Thermal correlation of the spin-½ XYZ model on the three-leg ladder at T = 12

The infinite three-leg ladder has sites A, B and C in each cell (x). With a bare letter meaning cell 0, the bonds of type 1 are the translates of A–A(1), B–B(1) and C–C(1); those of type 2 are the translates of A–B and B–C. Each site has Pauli matrices X, Y, Z, and H is the sum of XᵢXⱼ + 2 YᵢYⱼ + 3 ZᵢZⱼ over bonds of type 1 and (1/4) XᵢXⱼ + (1/2) YᵢYⱼ + (3/4) ZᵢZⱼ over bonds of type 2. Bound ⟨Z₁Z₂⟩, where spin 1 is on A and spin 2 is on A(1), in any equilibrium state at temperature T = 12 that has all of H's symmetries.

Bounds are rounded outwards (lower ones down, upper ones up), unless marked "about". Gaps come from the printed numbers.

In equilibrium no local operator a can lower the free energy, which gives the energy–entropy balance ⟨a†[H,a]⟩/T ≥ ⟨a†a⟩ ln(⟨a†a⟩/⟨aa†⟩). The right side is convex, and so at least its tangent (1 + t)⟨a†a⟩ − c⟨aa†⟩ whenever c ≥ eᵗ.

Number the nearby sites 3 = A(−1), 4 = B, 5 = A(2), 6 = B(1). Then [H, X₁] = −4iZ₁Y₂ − 4iZ₁Y₃ + 6iY₁Z₂ + 6iY₁Z₃ − iZ₁Y₄ + (3/2)iY₁Z₄ and [H, Z₁] = −2iY₁X₂ − 2iY₁X₃ + 4iX₁Y₂ + 4iX₁Y₃ − (1/2)iY₁X₄ + iX₁Y₄, and so on. Symmetry, with complex conjugation, reduces the averages needed below to m₁ = ⟨Z₁Z₂⟩, m₂ = ⟨X₁X₂⟩, m₃ = ⟨Y₁Y₂⟩, m₄ = ⟨Y₁Y₄⟩, m₅ = ⟨Z₁Z₄⟩, m₆ = ⟨Y₂Y₃⟩, m₇ = ⟨Y₂Y₄⟩, m₈ = ⟨Z₂Z₃⟩, m₉ = ⟨Z₂Z₄⟩, m₁₀ = ⟨X₁X₄⟩, m₁₁ = ⟨X₂X₃⟩ and m₁₂ = ⟨X₂X₄⟩. Each inequality is scaled to whole numbers.

For a lower bound:
a = X₂ + X₁ + iY₁Z₂ + iZ₁Y₂ has ⟨a†a⟩ = 4 − 4m₁ + 4m₂ + 4m₃, ⟨aa†⟩ = 4 + 4m₁ + 4m₂ − 4m₃ and ⟨a†[H,a]⟩ = 8 − 32m₁ − 8m₃ − 4m₄ − 6m₅ − 16m₆ − 4m₇ + 24m₈ + 6m₉ − 2m₁₀ − 8m₁₁ − 2m₁₂, and with t = 1, c = 11/4 gives 22 + 98m₁ + 18m₂ − 118m₃ − 2m₄ − 3m₅ − 8m₆ − 2m₇ + 12m₈ + 3m₉ − m₁₀ − 4m₁₁ − m₁₂ ≥ 0.
a = X₂ − X₁ − iY₁Z₂ + iZ₁Y₂ has ⟨a†a⟩ = 4 − 4m₁ − 4m₂ − 4m₃, ⟨aa†⟩ = 4 + 4m₁ − 4m₂ + 4m₃ and ⟨a†[H,a]⟩ = 40 − 64m₁ − 48m₂ − 56m₃ − 4m₄ − 6m₅ + 16m₆ + 4m₇ + 24m₈ + 6m₉ − 2m₁₀ + 8m₁₁ + 2m₁₂, and with t = 3/2, c = 9/2 gives 68 + 136m₁ − 72m₂ + 140m₃ − 2m₄ − 3m₅ + 8m₆ + 2m₇ + 12m₈ + 3m₉ − m₁₀ + 4m₁₁ + m₁₂ ≥ 0.
a = −iY₂ + X₁Z₂ + iY₁ − Z₁X₂ has ⟨a†a⟩ = 4 − 4m₁ − 4m₂ − 4m₃, ⟨aa†⟩ = 4 + 4m₁ + 4m₂ − 4m₃ and ⟨a†[H,a]⟩ = 32 − 56m₁ − 40m₂ − 48m₃ − 4m₄ − 6m₅ + 16m₆ + 4m₇ + 24m₈ + 6m₉ − 2m₁₀ + 8m₁₁ + 2m₁₂, and with t = 3/2, c = 9/2 gives 64 + 140m₁ + 148m₂ − 72m₃ − 2m₄ − 3m₅ + 8m₆ + 2m₇ + 12m₈ + 3m₉ − m₁₀ + 4m₁₁ + m₁₂ ≥ 0.
Added with weights 11, 11, 4, these make 1246 + 3134m₁ − 2m₂ − 46m₃ − 52m₄ − 78m₅ + 32m₆ + 8m₇ + 312m₈ + 78m₉ − 26m₁₀ + 16m₁₁ + 4m₁₂ ≥ 0. As no m exceeds 1 in size, m₁ ≥ −950/1567, about −0.606.

For an upper bound:
a = X₁X₂ + Y₁Y₂ has ⟨a†a⟩ = 2 − 2m₁, ⟨aa†⟩ = 2 − 2m₁ and ⟨a†[H,a]⟩ = −24m₁ − 4m₂ − 8m₃ − 2m₄ − 6m₅ + 24m₈ + 6m₉ − m₁₀, and with t = 0, c = 1 gives −24m₁ − 4m₂ − 8m₃ − 2m₄ − 6m₅ + 24m₈ + 6m₉ − m₁₀ ≥ 0.
a = −iY₂ − X₁Z₂ + iY₁ + Z₁X₂ has ⟨a†a⟩ = 4 + 4m₁ + 4m₂ − 4m₃, ⟨aa†⟩ = 4 − 4m₁ − 4m₂ − 4m₃ and ⟨a†[H,a]⟩ = −32 − 56m₁ − 40m₂ + 16m₃ − 4m₄ − 6m₅ + 16m₆ + 4m₇ − 24m₈ − 6m₉ − 2m₁₀ − 8m₁₁ − 2m₁₂, and with t = 0, c = 1 gives −16 − 76m₁ − 68m₂ + 8m₃ − 2m₄ − 3m₅ + 8m₆ + 2m₇ − 12m₈ − 3m₉ − m₁₀ − 4m₁₁ − m₁₂ ≥ 0.
a = −iY₂ + X₁Z₂ − iY₁ + Z₁X₂ has ⟨a†a⟩ = 4 + 4m₁ − 4m₂ + 4m₃, ⟨aa†⟩ = 4 − 4m₁ + 4m₂ + 4m₃ and ⟨a†[H,a]⟩ = −16 − 40m₁ + 8m₂ − 32m₃ − 4m₄ − 6m₅ − 16m₆ − 4m₇ − 24m₈ − 6m₉ − 2m₁₀ + 8m₁₁ + 2m₁₂, and with t = 1/8, c = 17/15 gives −39 − 371m₁ + 291m₂ − 79m₃ − 10m₄ − 15m₅ − 40m₆ − 10m₇ − 60m₈ − 15m₉ − 5m₁₀ + 20m₁₁ + 5m₁₂ ≥ 0.
a = X₂ + X₁ − iY₁Z₂ − iZ₁Y₂ has ⟨a†a⟩ = 4 + 4m₁ + 4m₂ − 4m₃, ⟨aa†⟩ = 4 − 4m₁ + 4m₂ + 4m₃ and ⟨a†[H,a]⟩ = −8 − 32m₁ − 16m₂ − 8m₃ − 4m₄ − 6m₅ + 16m₆ + 4m₇ − 24m₈ − 6m₉ − 2m₁₀ − 8m₁₁ − 2m₁₂, and with t = 1/2, c = 5/3 gives −92m₁ − 4m₂ + 72m₃ − 2m₄ − 3m₅ + 8m₆ + 2m₇ − 12m₈ − 3m₉ − m₁₀ − 4m₁₁ − m₁₂ ≥ 0.
Added with weights 25, 19, 5, 6, these make −499 − 4451m₁ + 39m₂ − 11m₃ − 150m₄ − 300m₅ − 75m₁₀ ≥ 0. As no m exceeds 1 in size, m₁ ≤ 76/4451, about 0.017.

Imposing this for every a on k connected sites, at 12 equally spaced t up to ±1.1, with stationarity and positive density matrices on k + 1 sites, is a semidefinite program. Gaps are relative to the size of a 14-site cluster's uncertified −0.25.
k | shapes of k sites | unknown averages | m₁ ≥ | m₁ ≤ | gap | time
1 | 2 | 9 | −1.000 | 0.334 | 534% | 0.4 s
2 | 3 | 21 | −0.475 | −0.093 | 153% | 0.4 s
3 | 5 | 222 | −0.355 | −0.166 | 76% | 8 s

At k = 3, the range is [−1.000, 1.000] without the balance inequalities, [−0.917, −0.159] with only the negative t, [−0.356, −0.140] with only the positive t, and [−0.371, −0.163] with four t up to ±0.9. Leaving out stationarity gives [−0.356, −0.166]. At other temperatures, with the t spaced to suit, it is [−0.069, −0.058] at T = 48, [−0.150, −0.106] at T = 24, [−0.735, −0.191] at T = 6 and [−0.910, −0.191] at T = 3.